Certifying the spin gap of a C₁₀H₆ hydrocarbon with two triangles and one hexagon in the Hubbard model

The molecule is C₁₀H₆, with the SMILES C=CC1=C2C=C2C=C2C=C21. Its 10 carbons, numbered in that order, have one π orbital each, and the 12 bonds are 1–2–…–10, 3–10, 4–6 and 8–10. The Hamiltonian is H = −Σ tᵢⱼhᵢⱼ + U Σ nᵢ↑nᵢ↓, where hᵢⱼ = Σσ (c†ᵢσ cⱼσ + h.c.) hops along a bond. The hopping tᵢⱼ is 1.1 on 1–2, 0.9 on 2–3, 4–6 and 8–10, and 1 on the other bonds, with U = 6.

For 10 π electrons in this finite lattice model, E(S) is the lowest energy with total spin S. Which spin lies lowest, and by how much?

Bounds are rounded outwards (lower ones down, upper ones up). Gaps and ratios come from the rounded numbers.

The Hückel levels are −2.545, −1.934, −1.503, −0.787, 0, 0.900, 1.034, 1.070, 1.693 and 2.072, so 10 free electrons close a shell below a gap of 0.900. Atom by atom, the frontier orbitals are (0.38, 0, −0.46, 0, 0.46, 0, −0.46, 0, 0.46, 0) at 0 and (0, 0, 0, 0.50, 0, −0.50, 0, 0.50, 0, −0.50) at 0.900. The odd ring on atoms 8, 9 and 10 puts the graph outside Lieb's theorem. The table has the first four of the six possible spins.

S | multiplets | free electrons | E(S) ≤ (Lanczos vector)
0 | 19,404 | −13.54 | −4.411
1 | 29,700 | −12.64 | −4.166
2 | 12,375 | −10.82 | −3.533
3 | 1,925 | −8.24 | −2.642

The trial states suggest Δ = E(1) − E(0) ≈ 0.245, but a positive lower bound on Δ needs a lower bound on E(1) above −4.411. We minimize ⟨H⟩ over moments for which ⟨A†B⟩ is a positive semidefinite matrix, and verify the dual solution in interval arithmetic. The sector enters as ⟨A†Z⟩ = 0 for Z = Σnᵢ − 10 and the total Sᶻ − S and S⁺, which annihilate a multiplet's top state. Moments are averaged over the symmetry (4↔10, 5↔9, 6↔8). Rung 0 draws A and B from 1, cᵢσ, nᵢ, nᵢ↑nᵢ↓, cᵢ↑cᵢ↓ and the spins Sᵢ, and each later rung adds a family, all together with adjoints, spin-rotated images and i ↔ j.

rung | added | moments | seconds | E(0) ≥ | E(1) ≥ | Δ ≥ | Δ ≤
0 | – | 200 and 363 | 0.3 | −13.076 | −12.541 | −8.130 | 8.910
1 | nᵢ↓cᵢ↑ on the 10 atoms | 278 and 519 | 0.4 | −5.906 | −5.466 | −1.055 | 1.740
2 | Sᶻᵢcⱼ↑ + S⁻ᵢcⱼ↓ on the 12 bonds | 602 and 1196 | 2.1 | −4.904 | −4.672 | −0.261 | 0.738
3 | Sᶻᵢcₖ↑ + S⁻ᵢcₖ↓ on the 13 pairs i, k two bonds apart | 1183 and 2498 | 11 | −4.731 | −4.548 | −0.137 | 0.565
4 | Sᶻᵢ(nⱼ↓ − ½)cⱼ↑ + S⁻ᵢ(nⱼ↑ − ½)cⱼ↓ on the 12 bonds | 1897 and 3954 | 34 | −4.628 | −4.441 | −0.030 | 0.462
5 | Sᵢ×Sⱼ on the 12 bonds | 1922 and 4046 | 33 | −4.619 | −4.423 | −0.012 | 0.453

No rung proves Δ > 0: the last leaves 0.257 between the bounds on E(1), which is 1.0 times the expected gap. The differences of each rung's two lower bounds, 0.440, 0.232, 0.183, 0.187 and 0.196 from rung 1 on, are only estimates. At rung 2, a rotation-invariant mixture with only ⟨S²⟩ ≥ 2 has 602 moments and gives E(1) ≥ −4.938, a loss of 0.266. Keeping Sᶻ = 1 but dropping the condition on S⁺ gives −4.686, a loss of 0.014.

Some uncertified moments at rung 5, beside the symmetry-averaged trial states', are:

moment | S = 0, optimum | S = 0, trial | S = 1, optimum | S = 1, trial
⟨Sᶻ₁⟩ | 0.000 | 0.000 | 0.111 | 0.125
⟨Sᶻ₂⟩ | 0.000 | 0.000 | −0.029 | −0.086
⟨Sᶻ₃⟩ | 0.000 | 0.000 | 0.125 | 0.250
⟨Sᶻ₄⟩ | 0.000 | 0.000 | 0.061 | −0.162
⟨Sᶻ₅⟩ | 0.000 | 0.000 | 0.225 | 0.325
⟨Sᶻ₆⟩ | 0.000 | 0.000 | 0.053 | 0.210
⟨Sᶻ₇⟩ | 0.000 | 0.000 | 0.117 | −0.033
⟨h₁₂⟩ | 1.123 | 1.142 | 1.067 | 1.116
⟨h₂₃⟩ | 0.482 | 0.431 | 0.542 | 0.473
⟨h₃₄⟩ | 0.810 | 0.769 | 0.767 | 0.696
⟨h₄₅⟩ | 0.739 | 0.760 | 0.639 | 0.823
⟨h₄₆⟩ | 0.356 | 0.151 | 0.473 | 0.536
⟨h₅₆⟩ | 0.708 | 0.750 | 0.628 | 0.215
⟨h₆₇⟩ | 0.837 | 0.791 | 0.809 | 0.825
electrons per orbital at 0.000 | 1.096 | 1.005 | 1.043 | 1.001
electrons per orbital at 0.900 | 0.770 | 0.967 | 0.697 | 0.652
electrons per orbital at 1.034 | 0.455 | 0.433 | 0.623 | 0.777
electrons per orbital at 1.070 | 0.445 | 0.444 | 0.475 | 0.443

For other values of U the first rungs give these lower bounds on Δ.

U | E(0) ≤ | E(1) ≤ | difference | rung 1 | rung 2 | rung 3
1 | −11.113 | −10.382 | 0.731 | 0.545 | 0.659 | 0.674
2 | −9.031 | −8.470 | 0.561 | −0.051 | 0.310 | 0.359
4 | −5.987 | −5.757 | 0.230 | −0.937 | −0.246 | −0.145
8 | −3.440 | −3.233 | 0.207 | −1.006 | −0.234 | −0.107
16 | −1.789 | −1.679 | 0.110 | −0.651 | −0.130 | −0.031